Four electrons in a box with a barrier, in one dimension

Four electrons (ħ = m = 1) move in the continuum between hard walls at x = ±4, in the potential v(x) = χ[−0.5, 0.5], where χ is 1 on its interval and 0 elsewhere. They have the softened Coulomb repulsion w(r) = 1/√(r² + 1). E is the lowest singlet, and E′ the lowest triplet.

Bounds, including those on w, one-electron levels and Onsager's cost, are rounded outwards (lower ones down, upper ones up). Tabulated gaps and the percentage recovered come from the printed numbers.

The lowest one-electron levels are:
orbital | free wavenumber | energy to first order in v | certified at least
1 | (1/8)π | 0.077 + 0.247 | 0.228
2 | (1/4)π | 0.308 + 0.012 | 0.319
3 | (3/8)π | 0.694 + 0.223 | 0.926
4 | (1/2)π | 1.234 + 0.045 | 1.273
5 | (5/8)π | 1.928 + 0.184 | 2.145
6 | (3/4)π | 2.776 + 0.087 | 2.855
Dropping w gives E ≥ 2 × 0.228 + 2 × 0.319 = 1.094, and w ≥ w(8) ≥ 0.124 for each of six pairs raises that to 1.838.

Onsager: w is positive definite, so the four electrons with countercharges 0.9, 1.1, 1.1 and 0.9 at −2.75, −1.5, 1.5 and 2.75 have energy ≥ 0, self-terms included. In place of their repulsion, v gains 0.9w(|x + 2.75|) + 1.1w(|x + 1.5|) + 1.1w(|x − 1.5|) + 0.9w(|x − 2.75|), at a cost of ½(4 + 0.9² + 1.1² + 1.1² + 0.9²)w(0) + 1.98w(1.25) + 1.21w(3) + 1.98w(4.25) + 0.81w(5.5) ≤ 6.238. The new levels give E ≥ 2 × 2.289 + 2 × 2.388 − 6.238 = 3.116, recovering 79% of w's effect (about 2.57).

A preliminary trial state gives E ≤ 3.67. Bazley's inequality w ≥ P[P(w + c)⁻¹P]⁻¹P − c holds for any projection P and shift c > 0. If P keeps the orbital products with energy under the cutoff 3.67 + 6c, all others stay at or above 3.67, and a finite matrix gives the bound. Projected singly, the pairs in the orbitals (1,1,2,2), even or odd under exchange, would trade means for harmonic means:
pair | number | ⟨w⟩ | 1/⟨1/(w + 0.02)⟩ − 0.02
(1,1) even | 1 | 0.532 | 0.406
(1,2) odd | 3 | 0.517 − 0.230 ≈ 0.287 | 0.262
(1,2) even | 1 | 0.517 + 0.230 ≈ 0.747 | 0.680
(2,2) even | 1 | 0.518 | 0.366
First order is about 1.094 + 0.532 + 3 × 0.287 + 0.747 + 0.518 ≈ 3.752. The cutoff 3.79 keeps 26 singlets and gives 3.649. The best trial state's main configurations in the first eight orbitals have these uncertified weights.
orbitals | energy | in that matrix's lowest state | in the best trial state
(1,1,2,2) | 2 × 0.228 + 2 × 0.319 = 1.094 | 0.9300 | 0.9291
(1,2,2,3) | 0.228 + 2 × 0.319 + 0.926 = 1.792 | 0.0404 | 0.0383
(1,1,2,4) | 2 × 0.228 + 0.319 + 1.273 = 2.048 | 0.0182 | 0.0176
(1,2,3,4) | 0.228 + 0.319 + 0.926 + 1.273 = 2.746 | 0.0031 | 0.0039
(1,2,2,5) | 0.228 + 2 × 0.319 + 2.145 = 3.011 | 0.0019 | 0.0025
(1,1,3,3) | 2 × 0.228 + 2 × 0.926 = 2.308 | 0.0018 | 0.0022
(1,1,2,6) | 2 × 0.228 + 0.319 + 2.855 = 3.630 | 0.0013 | 0.0015
all others | – | 0.0033 | 0.0049

Rayleigh–Ritz gives upper bounds, and gaps are relative to w's effect, 2.57.
c | cutoff | states | lower | upper | gap | time
0.02 | 3.79 | 26 | 3.649 | 3.671 | 0.86% | 30 ms
0.3 | 5.47 | 65 | 3.6619 | 3.6676 | 0.22% | 40 ms
0.7 | 7.87 | 158 | 3.66565 | 3.66649 | 0.033% | 70 ms
1.5 | 12.67 | 473 | 3.666265 | 3.666361 | 0.0037% | 0.17 s
3 | 21.67 | 1554 | 3.666330 | 3.666349 | 0.00074% | 1.7 s
At the fixed cutoff 12.67, c = 0.075 gives 3.666092, c = 0.75 gives 3.666221, c = 1.5 gives 3.666265 and c = 1.65 gives only the omitted states' 12.67 − 6 × 1.65 = 2.77. Altogether 3.666330 ≤ E ≤ 3.666349. Even without w, the enclosures of the orbital energies would leave a gap of 1.8×10⁻⁵.

The same method encloses the other states.
state | bound without w | main orbitals and weight | lower | upper | minus E
lowest triplet | 1.701 | (1,1,2,3), 84% | 4.234195 | 4.234253 | [0.567846, 0.567923]
lowest quintet | 2.746 | (1,2,3,4), 98% | 5.009124 | 5.009152 | [1.342775, 1.342822]
The ratio of the quintet's excitation energy to the triplet's lies in [2.36436, 2.36477].

Other repulsions give:
w | E | E′ − E
0.1/√(r² + 1) | [1.35943, 1.35946] | [0.60766, 0.60773]
0.25/√(r² + 1) | [1.75306, 1.75309] | [0.60581, 0.60590]
0.5/√(r² + 1) | [2.40018, 2.40022] | [0.59791, 0.59804]
1.5/√(r² + 1) | [4.90164, 4.90175] | [0.52649, 0.52697]